Frustrating spins 1/2 and 1 on a sawtooth ring of 5 triangles

Sites 1, 3, 5, 7, 9 have spin s = 1; sites 2, 4, 6, 8, 10 have spin s = 1/2. H = Σ J Sᵢ·Sⱼ over 15 bonds:
J = 1 on 1–2, 1–10, 2–3, 3–4, 4–5, 5–6, 6–7, 7–8, 8–9, 9–10
J = x on 1–3, 1–9, 3–5, 5–7, 7–9
As x rises from 0, bound the first point x* at which the ground state's total spin changes.

Bounds are rounded outwards (lower ones down, upper ones up), and the intercepts and slopes of the states' lines are rounded up. Percentages come from the printed bounds.

Write H = A + xB. For x ≤ 0, Lieb–Mattis applies to the sublattices {1,3,5,7,9} and {2,4,6,8,10}, of spins 5×1 = 5 and 5×1/2 = 5/2, so S = 5/2. Let E be the lowest energy with S = 5/2, and F that of the other 7 sectors. Certified diagonalization (0.1 s) gives, at x = 0:
S | multiplets | energy ≥ | slope ⟨B⟩ ≤
1/2 | 250 | −6.512 | 1.516
3/2 | 378 | −6.811 | 2.701
5/2 | 352 | −7.274 | 4.302
7/2 | 235 | −5.508 | 4.474
9/2 | 115 | −3.392 | 4.584
11/2 | 40 | −0.852 | 4.828
The 2 sectors left out have energy ≥ 1.999.

Split B into solvable pieces, with S(…) summing spins:
  0.5 S₁·S(3,9) ≥ −0.5×1×(2 + 1) = −1.5; likewise S₃·S(1,5), S₅·S(3,7), S₇·S(5,9) and S₉·S(1,7)
Pairs in several pieces get their full J: 2×0.5 = 1 on 1–3 (and pairs equivalent by symmetry). So B ≥ −5×1.5 = −7.5. By Weyl, F ≥ −6.811 − 7.5x while E's state at x = 0 gives E ≤ −7.273 + 4.302x, so x* ≥ 0.462/11.802 ≥ 0.0391.

E and F are concave, so they lie above their chords and below their states' lines ⟨A⟩ + x⟨B⟩. The spin holds while one of E's lines is under F's chords, and has changed once one of F's lines is under E's chords. A coarse scan first finds the spin changed at x = 0.5, so start there.
x = 0.5: E ≥ −5.323 with line −6.799 + 2.954x, and F ≥ −6.352 (S = 1/2) with line −5.227 − 2.248x.
  −7.273 + 4.302x minus F's chord is −0.462 at 0 and 1.23 at 0.5, so x* ≥ 0.5×0.462/1.692 ≥ 0.13.
  −5.227 − 2.248x minus E's chord is 2.047 at 0 and −1.028 at 0.5, so x* ≤ 0.5×2.047/3.075 ≤ 0.34.
x = 0.2: E ≥ −6.434 with line −7.248 + 4.08x, and F ≥ −6.302 (S = 3/2) with line −6.77 + 2.349x.
  [0, 0.2] is safe: at worst, at 0.2, −6.432 < −6.302.
  −7.248 + 4.08x minus F's chord is −0.13 at 0.2 and 1.144 at 0.5, so x* ≥ 0.2 + 0.3×0.13/1.274 ≥ 0.230.
  −6.77 + 2.349x minus E's chord is 0.1338 at 0.2 and −0.2725 at 0.5, so x* ≤ 0.2 + 0.3×0.1338/0.4063 ≤ 0.299.
x = 0.35: E ≥ −5.842 with line −7.163 + 3.779x, and F ≥ −6.141 (S = 1/2) with line −6.227 + 0.248x.
  −7.248 + 4.08x minus F's chord is −0.13 at 0.2 and 0.321 at 0.35, so x* ≥ 0.2 + 0.15×0.13/0.451 ≥ 0.243.
  −6.227 + 0.248x minus E's chord is 0.2566 at 0.2 and −0.2982 at 0.35, so x* ≤ 0.2 + 0.15×0.2566/0.5548 ≤ 0.270.
x = 0.25: E ≥ −6.231 with line −7.2308 + 3.9994x, and F ≥ −6.1994 (S = 1/2) with line −6.415 + 0.8628x.
  [0.2, 0.25] is safe: at worst, at 0.25, −6.230 < −6.200.
  −7.2308 + 3.9994x minus F's chord is −0.03155 at 0.25 and 0.30999 at 0.35, so x* ≥ 0.25 + 0.1×0.03155/0.34154 ≥ 0.2592.
  −6.415 + 0.8628x minus E's chord is 0.0317 at 0.25 and −0.27102 at 0.35, so x* ≤ 0.25 + 0.1×0.0317/0.30272 ≤ 0.2605.
x = 0.261: E ≥ −6.1871 with line −7.2257 + 3.9797x, and F ≥ −6.1902 (S = 1/2) with line −6.4019 + 0.8116x.
  −7.2257 + 3.9797x minus F's chord is −0.031375 at 0.25 and 0.0032017 at 0.261, so x* ≥ 0.25 + 0.011×0.031375/0.0345767 ≥ 0.2599.
  −6.4019 + 0.8116x minus E's chord is 0.032 at 0.25 and −0.0029724 at 0.261, so x* ≤ 0.25 + 0.011×0.032/0.0349724 ≤ 0.2601.

So 0.2599 ≤ x* ≤ 0.2601. The width is 0.077% of the lower end, and Weyl's bound reached 15% of that end. To first order in x, S = 1/2 would cross at (−6.512 + 7.274)/(4.302 − 1.516) ≈ 0.274. Classical spins start to cant near 0.250. Further diagonalization finds a ground state with S = 1/2 at x = 0.261, 0.5, 1, 1.5, 2, 3, 5 and 10.